Lehmann's bounds on two ¹A₁′ levels of LiH₃⁴⁺ (centred triangle, R = 0.8 bohr)

Two electrons move in the continuum around fixed nuclei: H(1), H(2) and H(3) form an equilateral triangle, at a distance R from Li at its centre, where R = 0.8. In atomic units Ĥ = h₁ + h₂ + 1/r₁₂, with h = −∇²/2 − 3/r_Li − 1/r_H(1) − 1/r_H(2) − 1/r_H(3). Energies omit the nuclear repulsion, 3·3/0.8 + 3·1/1.386 ≈ 13.415. The point group is D3h, with Li at (0, 0, 0), H(1) at (0.80, 0, 0), H(2) at (−0.40, 0.69, 0) and H(3) at (−0.40, −0.69, 0). In the sector ¹A₁′ (totally symmetric), the levels are E₀ ≤ E₁ ≤ …, with each multiplet counted once. Enclose the lowest few together.

Energy bounds are rounded outwards (lower ones and ρ down, upper ones up), and certified gaps are rounded up. The height above E₀ and its percentage come from the printed bounds.

The states of h below −0.88 are counted by the eigenvalues above 1 of its Birman–Schwinger kernel. Expanding that in 2024 Sturmians, with a bound on the rest, shows that eigenvalue number 31 is at most 0.92, so there are only 30: 7×a₁′ + 6×e′ + 4×a₂″ + 3×e″ + a₂′. Gaussian orbitals |i⟩ approximate those, and 3×e′ + 2×a₂″ + 3×a₁′ + e″ more allow for correlation. Bounds on their residuals prove h ≥ Σ eᵢ|i⟩⟨i| − 0.88(1 − P), where P projects on all 43. These are the main ones used below, with their radius about the centre of charge, their mean inverse distance from each kind of centre (which shows where they sit) and their e:

orbital | √⟨r²⟩ | ⟨1/r_Li⟩ | ⟨1/r_H(1)⟩ | e
1a₁′ | 0.543 | 3.09 | 1.25 | −8.194
2a₁′ | 1.47 | 1.23 | 0.83 | −3.236
3a₁′ | 2.0 | 0.63 | 0.61 | −1.920
4a₁′ | 2.9 | 0.58 | 0.45 | −1.606
5a₁′ | 3.1 | 0.39 | 0.41 | −1.161
6a₁′ | 3.9 | 0.36 | 0.35 | −1.088
7a₁′ | 5.0 | 0.34 | 0.28 | −0.954

Without repulsion a configuration has its bare energy, the sum of its e. A state with an electron outside P is only known to lie above −8.194 − 0.88 = −9.074, a ceiling on every bound from these orbitals. Bazley's projection restores part of the repulsion: by Cauchy–Schwarz, 1/r₁₂ is at least the operator that is (Q r₁₂ Q)⁻¹ on a set Q of configurations and 0 elsewhere, so that replacement lowers every level.

Alone in Q, a configuration is lifted by 1/⟨r₁₂⟩, which is less than its true ⟨1/r₁₂⟩, while the others stay at their bare energies. The lowest few are:

sector | configuration | bare | ⟨r₁₂⟩ | bare + 1/⟨r₁₂⟩ | ⟨1/r₁₂⟩
¹A₁′ | (1a₁′)² | −8.194 − 8.194 = −16.388 | 0.6909 | −14.94 | 1.95
¹A₁′ | 1a₁′ 2a₁′ | −8.194 − 3.236 = −11.430 | 1.418 | −10.72 | 1.07
¹A₁′ | 1a₁′ 3a₁′ | −8.194 − 1.920 = −10.114 | 1.918 | −9.59 | 0.629
¹A₁′ | 1a₁′ 4a₁′ | −8.194 − 1.606 = −9.800 | 2.801 | −9.44 | 0.520
¹A₁′ | 1a₁′ 5a₁′ | −8.194 − 1.161 = −9.355 | 2.959 | −9.02 | 0.393
¹A₁′ | 1a₁′ 6a₁′ | −8.194 − 1.088 = −9.282 | 3.653 | −9.01 | 0.356
¹A₁′ | 1a₁′ 7a₁′ | −8.194 − 0.954 = −9.148 | 4.700 | −8.94 | 0.309

That projection supplies a ρ ≤ Eₙ. Take the lowest n Ritz functions ψ of K correlated Gaussians, with upper bounds λ and residuals r = (Ĥ − λ)ψ. If their matrix of (Ĥ − x)(Ĥ − ρ) has k negative eigenvalues, then at least k levels lie between x and ρ, so Eₙ₋ₖ > x. That is Lehmann's bound. Even with half its kinetic energy, h is certified to stay above −13.2. So with T the electrons' kinetic energy and any s > 0, Ĥ + c ≥ (T + s)/2 for c = 26.4 + s/2. Dividing the product by Ĥ + c gives a weighted bound, in which (ρ + c)μ takes the place of ‖r‖² when x is near λ, for a certified μ ≥ 2⟨r|(T + s)⁻¹|r⟩. For comparison, "one by one" estimates the gap from applying that to single functions from the top down, each taking as its ρ the better of the result for the level above and Bazley's bound on it.

¹A₁′ has 10·11/2 (a₁′⊗a₁′) + 9·10/2 (e′⊗e′) + 6·7/2 (a₂″⊗a₂″) + 4·5/2 (e″⊗e″) + 1·2/2 (a₂′⊗a₂′) = 132 configurations. With Q made from the lowest orbitals:

orbitals | size of Q | E₀ ≥ | E₁ ≥ | E₂ ≥
1 | 1 | −14.941 | −11.430 | −10.114
3 | 2 | −14.922 | −11.430 | −10.114
4 | 3 | −14.916 | −11.430 | −10.114
5 | 5 | −14.854 | −10.653 | −10.114
8 | 10 | −14.853 | −10.651 | −9.800
13 | 16 | −14.845 | −10.650 | −9.800
18 | 30 | −14.831 | −10.618 | −9.585
30 | 66 | −14.822 | −10.607 | −9.571
36 | 90 | −14.796 | −10.584 | −9.564
43 | 132 | −14.670 | −10.504 | −9.549

Take n = 2, ρ = −9.549, s = 5 and c = 28.9. In brackets is each Ritz value's gap to its weighted lower bound, with both rounded outwards:

K | λ₀ | λ₁ | seconds
4 | −14.391 (2.334) | −10.275 (5.345) | 0.5
8 | −14.524 (0.327) | −10.392 (2.408) | 1.0
16 | −14.556 (0.095) | −10.450 (0.403) | 2.6
32 | −14.565 (0.013) | −10.457 (0.078) | 6.3
64 | −14.5660 (0.0013) | −10.4589 (0.0086) | 20
128 | −14.566191 (0.000100) | −10.45904 (0.00073) | 80

At K = 128, the certified gaps compare with the estimates from the matrix's diagonal alone:

level | ‖r‖²/(ρ − λ) | unweighted gap | μ(ρ + c)/(ρ − λ) | weighted gap | one by one
E₀ | 1.13/5.017191 ≈ 0.23 | 0.24 | 2.56×10⁻⁵·19.351/5.017191 ≈ 9.9×10⁻⁵ | 0.000100 | 0.00011
E₁ | 0.806/0.91004 ≈ 0.89 | 0.88 | 3.38×10⁻⁵·19.351/0.91004 ≈ 0.00072 | 0.00073 | 0.00072

level | leading configurations (uncertified) | best enclosure | height above E₀
E₀ | (1a₁′)² 98% | [−14.566291, −14.566191] | —
E₁ | 1a₁′ 2a₁′ 92%, 1a₁′ 4a₁′ 5% | [−10.45977, −10.45904] | [4.106421, 4.107251] (±0.010%)